A particle in a convex hexagon

The vertices are A(0, 0), B(9, 2), C(9, 4), D(6, 5), E(2, 5) and F(1, 4). Bound the lowest eigenvalue λ of the continuum −∇² with hard walls.

Bounds are rounded outwards (lower ones down, upper ones up), and mean energies are rounded up. Gaps and errors come from the printed bounds.

Each side has a linear function d that vanishes on it, and a point's distance from it is d/|∇d|.

side | function | length | value at (4, 3) | length/distance
AB | d₁ = 9y − 2x | √85 | 19 | 85/19
BC | d₂ = 9 − x | 2 | 5 | 2/5
CD | d₃ = 21 − x − 3y | √10 | 8 | 5/4
DE | d₄ = 5 − y | 4 | 2 | 2
EF | d₅ = x + 3 − y | √2 | 4 | 1/2
FA | d₆ = 4x − y | √17 | 13 | 17/13

The area is S = 31, the perimeter P = 23.919, and the last column adds up to Q = 9.9314. As 2d₁ + 17d₄ + d₆ = 85, the inradius is R ≤ 85/(2√85 + 17 + √17) ≤ 2.149. With j = 2.4048255… the first zero of J₀, the classical inequalities for convex regions give:

name | inequality | bound
Hersch | λ ≥ (π/2R)² | 0.5342
Makai | λ ≥ (πP/4S)² | 0.3672
Faber–Krahn | λ ≥ πj²/S | 0.5860
Pólya–Szegő | λ ≤ j²Q/2S | 0.9264
Pólya | λ ≤ (πP/2S)² | 1.469

Next, |∇ψ|² = (∂yψ)² + (∂xψ)². The longest chords in these directions are (41/9)×(0, 1) (between E and (2, 4/9)) and (17/2)×(1, 0) (between B and (1/2, 2)). On a chord t×v, the squared derivative along v costs at least π²/t², so λ ≥ π²(81/1681 + 4/289) ≥ 0.6121.

Barta's bound is the infimum of −∇²φ/φ for a positive φ. With φ = d₁^0.9 d₂^0.5 d₄^0.9 d₆^0.8 that ratio is

7.65/d₁² + 0.25/d₂² + 0.09/d₄² + 2.72/d₆² − 1.8/(d₁d₂) + 14.58/(d₁d₄) + 24.48/(d₁d₆) + 3.2/(d₂d₆) − 1.44/(d₄d₆).

Exact Bernstein coefficients on 12 triangles show it to be at least 0.514. At (3.4, 3.2), where d = (22, 5.6, 8, 1.8, 3.2, 10.4), it is 0.5153. This bound is below Faber–Krahn's.

Crouzeix–Raviart elements prove λ₂ ≥ 1.33, so Temple's bound is mean − variance/(1.33 − mean). The trial states are d₁d₂d₃d₄d₅d₆ times a polynomial. The mean energy and variance below belong to the polynomial that is best for Temple, and Rayleigh's upper bound has its own.

degree | terms | mean | variance | Temple | Rayleigh | gap/Rayleigh | time
0 | 1 | 1.335 | 2.43 | no bound | 1.335 | – | 10 ms
1 | 3 | 0.9534 | 0.379 | no bound | 0.9217 | – | 10 ms
2 | 6 | 0.8817 | 0.30214 | 0.2077 | 0.8478 | 76% | 10 ms
4 | 15 | 0.8542 | 0.24195 | 0.3456 | 0.8148 | 58% | 30 ms
6 | 28 | 0.8471 | 0.17658 | 0.4814 | 0.8070 | 40% | 40 ms
8 | 45 | 0.84337 | 0.14301 | 0.5494 | 0.8045 | 32% | 70 ms

Lehmann–Goerisch with 806 quintic finite-element functions gives 0.8026335 ≤ λ ≤ 0.8026345. Measured from the latter, Temple's error at degree 8 is about 140 times Rayleigh's. At D, with 161.6°, ψ grows as r^1.11, but these polynomials as r².